Weighted clusters for the transverse-field Ising antiferromagnet on the pendant-spin trellis lattice, J = (1, 1, 1, 1), h = 1

Spins 1/2 with Pauli matrices X, Y, Z sit on the infinite trellis lattice with one extra site hanging from every site. Its 2D cell has four sites (A1, A2, B1, B2), and A1(1,0) is A1 shifted by (1,0) cells. Each cell's seven bonds form four symmetry classes:
class 1, J₁ = 1: A1–A1(1,0), A2–A2(1,0) (making chains)
class 2, J₂ = 1: A1–A2, A1–A2(1,0) (making chains)
class 3, J₃ = 1: A1–A2(0,1) (making dimers)
class 4, J₄ = 1: A1–B2, A2–B1 (to the pendant sites, making dimers)
H = Σ J ZᵢZⱼ − h Σ Xᵢ counts each bond once, with h = 1. Bound the ground-state energy per site, e.

Bounds are rounded outwards (lower ones down, upper ones up). Gaps and percentages come from the printed numbers.

Let z₁, z₂, z₃, z₄ be the means of ⟨ZZ⟩ over each class and x(A), x(B) those of ⟨X⟩ over each letter's sites. Then e = 0.5 z₁ + 0.5 z₂ + 0.25 z₃ + 0.5 z₄ − 0.5 x(A) − 0.5 x(B). A site's X term anticommutes with its half of its bonds, of norm 3 at an A site and 0.5 at a B site. Their squares add, so e ≥ −(1/2)√(1² + 3²) − (1/2)√(1² + 0.5²) ≥ −2.1402.

Any state bounds e from above. These repeat a unit along the given cell vectors, perhaps with commuting or disjoint gates on top, so that interval arithmetic can evaluate them on the infinite lattice.
optimized unit | repeated by | e ≤
eight unentangled spins | (2,0) (1,−1) | −1.5244
eight spins with 14 commuting gates exp(−iθSᶻSᶻ), one a bond, in local axes | (2,0) (1,−1) | −1.5276
one 16-site cluster | (3,1) (1,−1) | −1.5275
one 16-site cluster joined by two 4-site gates | (3,1) (1,−1) | −1.5278

For Anderson's cluster bound, spread one cell's total couplings, 2 for z₁, 2 for z₂, 1 for z₃, 2 for z₄, −2 for x(A) and −2 for x(B), over the matching terms in a cluster, to make an operator W. Averaged over its symmetry copies, ⟨W⟩ = 4e in the ground state, so e ≥ λ/4 for its lowest eigenvalue λ. The weights can be tuned, and other terms added with weights that cancel over equivalent places, since neither changes that average. These are five of 36 clusters tried with tuned weights, each the best trade-off of bound and simplicity in its size range, except II, picked as a weaker contrast:
I, a triangle with four of its ten neighbours: A1, A2, A2(1,0), A1(0,−1), A1(1,−1), B1, B1(1,0)
II, a class-3 bond with six of its ten neighbours: A1, A2(0,1), B2, B1(0,1), A2, A1(0,1), A2(1,0), A1(−1,1)
III, A1 with its six neighbours and two further sites: A1, A2(0,1), B2, A2, A2(1,0), A1(1,0), A1(−1,0), A2(1,1), A2(−1,1)
IV, A1 with its six neighbours and four further sites: A1, A2(0,1), B2, A2, A2(1,0), A1(1,0), A1(−1,0), A2(1,1), A2(−1,1), B2(1,0), B2(−1,0)
V, A1 with its six neighbours and six further sites: A1, A2(0,1), B2, A2, A2(1,0), A1(1,0), A1(−1,0), A2(1,1), A2(−1,1), A2(−1,0), A2(2,0), B2(1,0), B2(−1,0)

The table has certified lower bounds on e, with the number of free weights in brackets. The gap is from a row's best bound to the best trial state's energy, relative to that energy's magnitude, 1.5278.
cluster | sites | bonds by class | equal weights | tuned weights | added pair terms | added three-site terms | gap | seconds
I | 7 | 2+2+2+2 | −1.6177 | −1.5423 (3) | −1.5422 (5) | −1.5420 (12) | 0.93% | 0.2
II | 8 | 2+4+1+2 | −1.6109 | −1.5980 (1) | none free | none free | 4.6% | 0.3
III | 9 | 5+4+3+1 | −1.5870 | −1.5371 (8) | −1.5347 (25) | −1.5298 (100) | 0.13% | 6
IV | 11 | 5+4+3+3 | −1.5763 | −1.5336 (10) | −1.5324 (41) | not run | 0.30% | 3
V | 13 | 7+6+3+3 | −1.6245 | −1.5336 (13) | −1.5323 (66) | not run | 0.29% | 29
On III, tuned weights close 84% of the gap from −1.5870, added pair terms 4.1% and added three-site terms 8.3%. The 7 sites of I beat the 8 of II by 0.056.

Number the sites of IV from 1 to 11. Each row's terms share its weight evenly.
for | terms | equal weight | mean in a ground state of that W | tuned weight
z₁ | 1–6, 1–7 | 0.8 | −0.836 | 2.3
z₁ | 2–8, 2–9 | 0.8 | −0.887 | −0.31
z₁ | 4–5 | 0.4 | −0.632 | 0.01
z₂ | 1–4, 1–5 | 1 | −0.022 | 1.01
z₂ | 4–7, 5–6 | 1 | −0.105 | 0.99
z₃ | 1–2 | 1/3 | −0.929 | 0.41
z₃ | 6–8, 7–9 | 2/3 | −0.828 | 0.59
z₄ | 1–3 | 2/3 | −0.685 | 1.03
z₄ | 6–10, 7–11 | 4/3 | −0.663 | 0.97
x(A) | 1 | −0.25 | 0.231 | −0.99
x(A) | 2 | −0.25 | 0.261 | −0.02
x(A) | 4, 5 | −0.5 | 0.749 | 0
x(A) | 6, 7 | −0.5 | 0.367 | −0.93
x(A) | 8, 9 | −0.5 | 0.384 | −0.06
x(B) | 3 | −2/3 | 0.722 | −1.04
x(B) | 10, 11 | −4/3 | 0.741 | −0.96
Equal weights let x(A) be 0.231 on site 1 but 0.749 on the equivalent site 4. Tuning gives these two terms the weights −0.99 and 0, and both means become 0.322 in a mixture of the tuned W's lowest states. With these rounded weights, interval Cholesky factorization proves W ≥ −6.1351, so e ≥ −1.5338. The table's −1.5336 comes from a separate certificate, with the weights tuned to seven decimals.

That optimum still tells apart operators that the lattice makes equivalent. Added terms equalize the set below, the best of up to four tried, using two of the 31 further free weights.
added terms | mean beforehand | weight
Y₁Y₆, Y₁Y₇ | 0.054 | 0.05
Y₂Y₈, Y₂Y₉ | 0.005 | −0.05
Y₄Y₅ | 0.184 | 0
The 16 earlier weights are now 2.33, −0.34, 0.01, 1.01, 0.99, 0.45, 0.55, 1.05, 0.95, −1.01, −0.03, 0, −0.92, −0.04, −1.06, −0.94. With this rounding, W ≥ −6.1330, so e ≥ −1.5333, a gain of 0.0005. The table's −1.5324 comes from a separate certificate, with all 41 free weights tuned to seven decimals.

The best lower bound is the table's entry for III with added three-site terms, whose certificate isn't printed. So −1.5298 ≤ e ≤ −1.5278. Diagonalizing 16 sites with periods (3,−1) (1,1) gives an uncertified −1.5279.

Retuning cluster IV, without added terms, at other values of h gives these bounds, beside some of its uncertified means:
h | e ≥ | x(A) | x(B)
0.25 | −1.2695 | 0.07 | 0.24
0.5 | −1.3261 | 0.14 | 0.45
0.75 | −1.4154 | 0.22 | 0.61
1.25 | −1.6798 | 0.46 | 0.83
1.5 | −1.8540 | 0.60 | 0.89
2 | −2.2600 | 0.77 | 0.95
Used as a trial state at another h, the original ground state has energy e + (−0.5 x(A) − 0.5 x(B))(h − 1), which can't be below that row's bound. Since e ≤ −1.5278, h = 1.25 gives 0.5 x(A) + 0.5 x(B) ≤ (−1.6798 + 1.5278)/(−0.25) ≤ 0.608 and h = 0.75 gives 0.5 x(A) + 0.5 x(B) ≥ (−1.4154 + 1.5278)/0.25 ≥ 0.449.